Order of two Bloch levels at W in a face-centred cubic lattice with space group F4̄3m

A particle in the infinite continuum has H = −∇² + V, with

V = 0.8 C₁ + 2 C₂
C₁ = cos x cos y cos z
C₂ = sin x sin y sin z

Lengths are in units of a/2π and energies of (2πħ/a)²/2m, for a cube of side a. Reciprocal vectors G = (h, j, l) have integer entries that are all even or all odd, and |G|² = h² + j² + l².

At Bloch vectors ±k, with k = (1, 1/2, 0), sector A is odd under (x, y, z) → (−z, y, −x) and (−x, −y, z). Sector B is odd under (−z, −y, x) and (z, y, x). Bound their lowest levels, E_A and E_B, and Δ = E_B − E_A.

Bounds are rounded outwards (lower ones down, upper ones up), and each term in a sum's upper bound is rounded up. Percentages and bounds on Δ come from the printed numbers.

Term by term V ≥ −(0.8×1 + 2×1) = −2.8, and subdividing the cell proves V ≥ v = −2.01.

Sector A has symmetrized waves of kinetic energy 1.25, 3.25, 5.25, …, of which six are needed.

function | kinetic energy t | mean square
f₁ = cos x sin(y/2) − sin(y/2) cos z | 1.25 | 1/2
f₂ = cos x sin(3y/2) − sin(3y/2) cos z | 3.25 | 1/2
f₃ = sin 2x cos(y/2) sin z − sin x cos(y/2) sin 2z | 5.25 | 1/4
f₄ = cos 2x sin(y/2) cos z − cos x sin(y/2) cos 2z | 5.25 | 1/4
f₅ = sin 2x cos(3y/2) sin z − sin x cos(3y/2) sin 2z | 7.25 | 1/4
f₆ = cos 2x sin(3y/2) cos z − cos x sin(3y/2) cos 2z | 7.25 | 1/4

C₁f₁ = (1/4) f₁ − (1/4) f₂ − (1/4) f₄ + (1/4) f₆
C₂f₁ = (1/4) f₃ − (1/4) f₅
Vf₁ = 0.2 f₁ − 0.2 f₂ + 0.5 f₃ − 0.2 f₄ − 0.5 f₅ + 0.2 f₆

So f₁ has energy θ = 1.25 + 0.2 = 1.45, and squared couplings (after normalization) w₂ = 0.2² = 0.04, w₃ = 0.5²/2 = 0.125, w₄ = 0.2²/2 = 0.02, w₅ = 0.5²/2 = 0.125 and w₆ = 0.2²/2 = 0.02. W = V − v is nonnegative with mean 2.21 in f₁, so Cauchy–Schwarz gives W ≥ |Wf₁⟩⟨Wf₁|/⟨f₁, Wf₁⟩ (Aronszajn). This rank-one term lifts the lowest level of −∇² + v from −0.76 to at least E, for any E between that and the next level, 1.24, at which Σ w/(t + v − E) ≤ 2.21²/(E + 0.76) − 2.21. At E = 1.1 the left side is 0.04/0.14 + 0.145/2.14 + 0.145/4.14 ≤ 0.286 + 0.068 + 0.036 = 0.390 and the right is at least 0.415, so E_A ≥ 1.1. V averages −0.1 in f₃, so f₁ + u f₃ has energy (1.45 + 0.5 u + 2.575 u²)/(1 + 0.5 u²), and u = −0.13 gives E_A ≤ 1.42.

Sector B starts at t = 1.25, 3.25, 5.25, …, of which six are needed.

function | t | mean square
g₁ = cos x cos(y/2) − cos(y/2) cos z | 1.25 | 1/2
g₂ = cos x cos(3y/2) − cos(3y/2) cos z | 3.25 | 1/2
g₃ = cos 2x cos(y/2) cos z − cos x cos(y/2) cos 2z | 5.25 | 1/4
g₄ = sin 2x sin(y/2) sin z − sin x sin(y/2) sin 2z | 5.25 | 1/4
g₅ = cos 2x cos(3y/2) cos z − cos x cos(3y/2) cos 2z | 7.25 | 1/4
g₆ = sin 2x sin(3y/2) sin z − sin x sin(3y/2) sin 2z | 7.25 | 1/4

C₁g₁ = −(1/4) g₁ − (1/4) g₂ + (1/4) g₃ + (1/4) g₅
C₂g₁ = (1/4) g₄ + (1/4) g₆
Vg₁ = −0.2 g₁ − 0.2 g₂ + 0.2 g₃ + 0.5 g₄ + 0.2 g₅ + 0.5 g₆

Here θ = 1.25 − 0.2 = 1.05, and w₂ = 0.2² = 0.04, w₃ = 0.2²/2 = 0.02, w₄ = 0.5²/2 = 0.125, w₅ = 0.2²/2 = 0.02 and w₆ = 0.5²/2 = 0.125. Now W has mean 1.81, and E = 0.86 lies between −0.76 and 1.24. The sum is 0.04/0.38 + 0.145/2.38 + 0.145/4.38 ≤ 0.106 + 0.061 + 0.034 = 0.201, against 1.81²/1.62 − 1.81 ≥ 0.212, so E_B ≥ 0.86. V averages 0.1 in g₄, so g₁ + u g₄ has energy (1.05 + 0.5 u + 2.675 u²)/(1 + 0.5 u²), and u = −0.12 gives E_B ≤ 1.03.

So far −0.56 ≤ Δ ≤ −0.07, which already puts B lower. Now let P project on a sector's n functions of least kinetic energy, listed above or not. Ritz's upper bound ignores the rest. Schur's lower bound keeps the couplings to them, but lowers V to −2.01 among them. Aronszajn's lowers W = V + 2.01 ≥ 0 to WP(PWP)⁻¹PW, and also bounds the second level, which Temple's inequality needs.

sector | n | Ritz (upper) | Schur | Aronszajn | Temple | (upper − best lower)/splitting | time
A | 1 | 1.45 | 1.08 | 1.10 | −6.91 | 92% | 5 ms
A | 4 | 1.382 | 1.346 | 1.347 | 1.303 | 9.2% | 4 ms
A | 11 | 1.35812 | 1.35774 | 1.35774 | 1.35590 | 0.10% | 5 ms
A | 25 | 1.35779661 | 1.35779567 | 1.35779568 | 1.35778619 | 0.00025% | 5 ms
B | 1 | 1.05 | 0.85 | 0.86 | −0.06 | 50% | 4 ms
B | 4 | 1.004 | 0.968 | 0.969 | 0.932 | 9.2% | 4 ms
B | 11 | 0.97943 | 0.97918 | 0.97918 | 0.97815 | 0.066% | 5 ms
B | 25 | 0.97922104 | 0.97922061 | 0.97922062 | 0.97921687 | 0.00011% | 5 ms

Hence −0.37857599 ≤ Δ ≤ −0.37857464, and B is lower. Among all the levels at this k (uncertified), E_A is band 3 and E_B is band 2.

First-order perturbation theory gives Δ = −0.4. Second order gives 1.45 − 0.04/2 − 0.145/4 − 0.145/6 ≈ 1.3696 for A, which is provably too high, by about 3.1% of |Δ|. For B it gives 1.05 − 0.04/2 − 0.145/4 − 0.145/6 ≈ 0.9696, which is provably too low, by about 2.5% of |Δ|.

Against E_B ≈ 0.9792207 (from a more precise calculation), at n = 11 the Ritz value, 0.9794281, is 0.0002074 too high and the Schur bound, 0.9791836, is 0.0000371 too low. The omitted part of the state has mean kinetic energy 14 and mean potential −0.1 (uncertified), where the bound assumes −2.01. Giving every omitted function the least of their kinetic energies, 13.25, makes the Schur bound 0.9791571, which multiplies its error by 1.7. Using the floor −2.8 instead makes the Schur bound 0.9791649, which multiplies its error by 1.5.